Exactly solvable pieces for the spin-1/2 Heisenberg model on the ruby lattice with centred squares, J = (1, 1, −1/2)

Spins 1/2 sit on the infinite ruby lattice with centred squares. Its 2D cell has nine sites (A1 to A6, B1 to B3), and A4(0,1) is A4 shifted by (0,1) cells. Each cell's 24 bonds form three symmetry classes:
class 1, J₁ = 1: A1–A3, A1–A5, A2–A4, A2–A6, A3–A5, A4–A6 (making triangles)
class 2, J₂ = 1: A1–A2, A1–A4(0,1), A2–A3(−1,0), A3–A6(0,1), A4–A5(−1,0), A5–A6 (making hexagons)
class 3, J₃ = −1/2: A1–B1, A1–B2, A2–B1, A2–B3(−1,0), A3–B2, A3–B3, A4–B2(0,−1), A4–B3(−1,0), A5–B1, A5–B3, A6–B1, A6–B2(0,−1) (spokes, making a connected net)
H = Σ J Sᵢ·Sⱼ counts each bond once, with ħ = 1. Bound the ground-state energy per site, e.

Decimal bounds are rounded outwards (lower ones down, upper ones up). Gaps and percentages come from the printed numbers.

Let cₖ be the mean of ⟨S·S⟩ over class k. The classes have 2/3, 2/3 and 4/3 bonds per site, so e = (2/3)c₁ + (2/3)c₂ − (2/3)c₃. An operator inequality on a small piece, averaged over its symmetry copies, constrains c₁, c₂ and c₃ in any state. Minimizing e under such constraints gives a lower bound. A piece's sites are numbered as listed, and a sum of spins shares its letter with its quantum number.

Single bonds allow −3/4 ≤ c₁, c₂, c₃ ≤ 1/4, so e ≥ −7/6, with the optimum c = (−3/4, −3/4, 1/4).

Stars.
(a) On the four-arm star {A1, A2, A3, A5, A4(0,1)}, K = S₂+S₃+S₄+S₅ and T = S₁+K give S₁·K = (1/2)T(T+1) − (1/2)K(K+1) − 3/8, with minimum −3/2 at (K, T) = (2, 3/2) (next −1 at (1, 1/2), then 0 at (0, 1/2)). Its bonds 1–3, 1–4 (class 1) and 1–2, 1–5 (class 2) give 2c₁ + 2c₂ ≥ −3/2, which the last optimum's −3 violates.
By c₃ ≤ 1/4 and (a), e = (2/3)(−c₃) + (1/3)(2c₁ + 2c₂) ≥ −1/6 − 1/2 = −2/3, now at c = (−1/4, −1/2, 1/4).

Simplices.
(b) On the triangle {A1, A3, A5}, T = S₁+S₂+S₃ gives S₁·S₂ + S₁·S₃ + S₂·S₃ = (1/2)T(T+1) − 9/8, with minimum −3/4 at T = 1/2 (next 3/4 at 3/2). Its three bonds of class 1 give 3c₁ ≥ −3/4, which the last optimum's −3/4 just meets.
They gain nothing, as c = (−1/4, −1/2, 1/4) still satisfies all 3 inequalities kept for these pieces. The others are c₁ + 2c₃ ≥ −3/4, from equal weights on the triangle {A1, A5, B1}; and c₂ + 2c₃ ≥ −3/4, from equal weights on the triangle {A1, A2, B1}.

Complete multipartite pieces gain nothing, as c = (−1/4, −1/2, 1/4) still satisfies all 4 inequalities kept for these pieces, which aren't listed here.

Pieces with weighted inner bonds.
(c) On the triangle {B1, A1, A2}, K = S₂+S₃ and T = S₁+K give −2S₁·K + S₂·S₃ = −T(T+1) + (3/2)K(K+1), with minimum −3/4 at (K, T) = (0, 1/2) and (1, 3/2) (next 9/4 at (1, 1/2)). Its bonds 2–3 (class 2) and 1–2, 1–3 (class 3), counted with their weights, give c₂ − 4c₃ ≥ −3/4, which the last optimum's −3/2 violates.
(d) On the 5-site piece {A1, A2, A4(0,1), A3, A5}, K = S₄+S₅, L = S₂+S₃+K and T = S₁+L give 2S₁·L + S₄·S₅ = T(T+1) − L(L+1) + (1/2)K(K+1) − 3/2, with minimum −11/4 at (K, L, T) = (0, 1, 1/2) and (1, 2, 3/2) (next −7/4 at (1, 1, 1/2)). Its bonds 1–4, 1–5, 4–5 (class 1) and 1–2, 1–3 (class 2), counted with their weights, give 5c₁ + 4c₂ ≥ −11/4, which the last optimum's −13/4 violates.
By (b), (c) and (d), e = (1/72)(3c₁) + (1/6)(c₂ − 4c₃) + (1/8)(5c₁ + 4c₂) ≥ −1/96 − 1/8 − 11/32 = −23/48, now at c = (−1/4, −3/8, 3/32).

Trial states give upper bounds.
Point the spins in a plane, with A1 at 0°, A2 at 165°, A3 at 120°, A4 at 300°, A5 at 225°, A6 at 60°, B1 at 120°, B2 at 135°, B3 at 180°, and turn them by 120° and 225° per cell along the two axes. Then c₁ = (1/12)cos 105° + (1/12)cos 120° + (1/12)cos 135°, c₂ = (1/4)cos 165° and c₃ = (1/48)cos 15° + (1/48)cos 30° + (1/24)cos 45° + (1/24)cos 60° + (1/24)cos 105° + (1/24)cos 120° + (1/48)cos 135° + (1/48)cos 150°, so e ≤ −0.2584.
Put A2 and A5 down and A1, A3, A4, A6, B1, B2 and B3 up, reversing with each step along the second axis. Then 4 of 6, 6 of 6 and 6 of 12 bonds are antiparallel, so c = (−1/12, −1/4, 0) and e ≤ −2/9 < −0.2222.
On each antiparallel bond of class 1 or 2, with i up and j down, now apply exp(−2iθ SˣᵢSʸⱼ), and write s = sin θ, u = cos θ. These gates commute, and a partner of spin S shortens a site's mean spin by u^(2S). Summing 2S over a site's partners gives m = 3 (A1, A3, A4, A6), 4 (A2, A5) and 0 (B1, B2, B3). With g = uᵐ⁻¹, a gated bond's ⟨S·S⟩ is multiplied by gᵢgⱼ + s(gᵢ + gⱼ), and any other's by u^(2S) for each partner that its ends don't share:
  c₁ = (1/12)u⁴ − (1/6)u⁵ − (1/6)su² − (1/6)su³
  c₂ = −(1/12)u⁴ − (1/6)u⁵ − (1/3)su² − (1/6)su³
  c₃ = (1/12)u³ − (1/12)u⁴
At s = 0.36, c ≈ (−0.15561, −0.33410, 0.00454) and e ≤ −0.3295.
Or isolate the bonds {A1, A2}, {A3, A5} and {A4, A6}, repeated in every cell, and leave the other three spins unpolarized. Rotation-averaged ground states make all other bonds vanish. So e ≤ (−3 × 3/4)/9 = −1/4 = −0.25.

Each row keeps the pieces above it, except in the last column. Gaps run from the exact fractions above to the −0.3295 of the gated state, relative to its magnitude.
pieces added | inequalities kept for these pieces (the strongest for each left side) | e ≥ | gap | e ≥ from these and single bonds
single bonds | 6 | −1.1667 | 254% | −1.1667
stars | 16 | −0.6667 | 102% | −0.6667
simplices | 3 | −0.6667 | 102% | −0.8334
complete multipartite pieces | 4 | −0.6667 | 102% | −0.8334
pieces with weighted inner bonds | 68 | −0.4792 | 45% | −0.4792
The last column also rests on:
  2c₁ + 2c₂ ≥ −2, from equal weights on the square {A1, A6, A2, A5} (opposite corners first)
  2c₁ + 2c₂ − 8c₃ ≥ −2, from weights 1 (2–4, 2–5, 3–4, 3–5) and −2 (1–2, 1–3, 1–4, 1–5) on the square pyramid {B1, A1, A6, A2, A5}
  for simplices, e = (2/3)c₂ + (2/3)(−c₃) + (2/9)(3c₁) ≥ −1/2 − 1/6 − 1/6 = −5/6
  for complete multipartite pieces, e = (2/3)(−c₃) + (1/3)(2c₁ + 2c₂) ≥ −1/6 − 2/3 = −5/6
  for pieces with weighted inner bonds, e = (1/8)(c₂ − 4c₃) + (1/8)(5c₁ + 4c₂) + (1/48)(2c₁ + 2c₂ − 8c₃) ≥ −3/32 − 11/32 − 1/24 = −23/48
Of the inequalities kept in all rows together, 83 aren't printed above, as no bound in the table needs them.

So −0.4792 ≤ e ≤ −0.3295. The gated state leaves slack 0.2832 in (b), 0.3977 in (c) and 0.6356 in (d). Multiplied by 1/72, 1/6 and 1/8, that is 3%, 44% and 53% of the gap of 0.1497. With e ≤ −0.3295, single bonds and the lettered inequalities force c₁ ≥ −0.250; c₂ ≤ −0.075; −0.206 ≤ c₃ ≤ 0.169.

Varying J₂ alone also uses:
  2c₂ ≥ −1, from equal weights on the two-arm star {A1, A2, A4(0,1)}
  c₁ − 4c₃ ≥ −3/4, from weights 1 (2–3) and −2 (1–2, 1–3) on the triangle {B1, A1, A5}
The bound is then a broken line:
J₂ | optimal c | e ≥
0 to 1/4 | (−1/4, −1/4, 1/8) | −1/4 − (1/6)J₂
1/4 to 21/20 | (−1/4, −3/8, 3/32) | −11/48 − (1/4)J₂
21/20 to 2 | (−3/20, −1/2, 1/16) | −17/120 − (1/3)J₂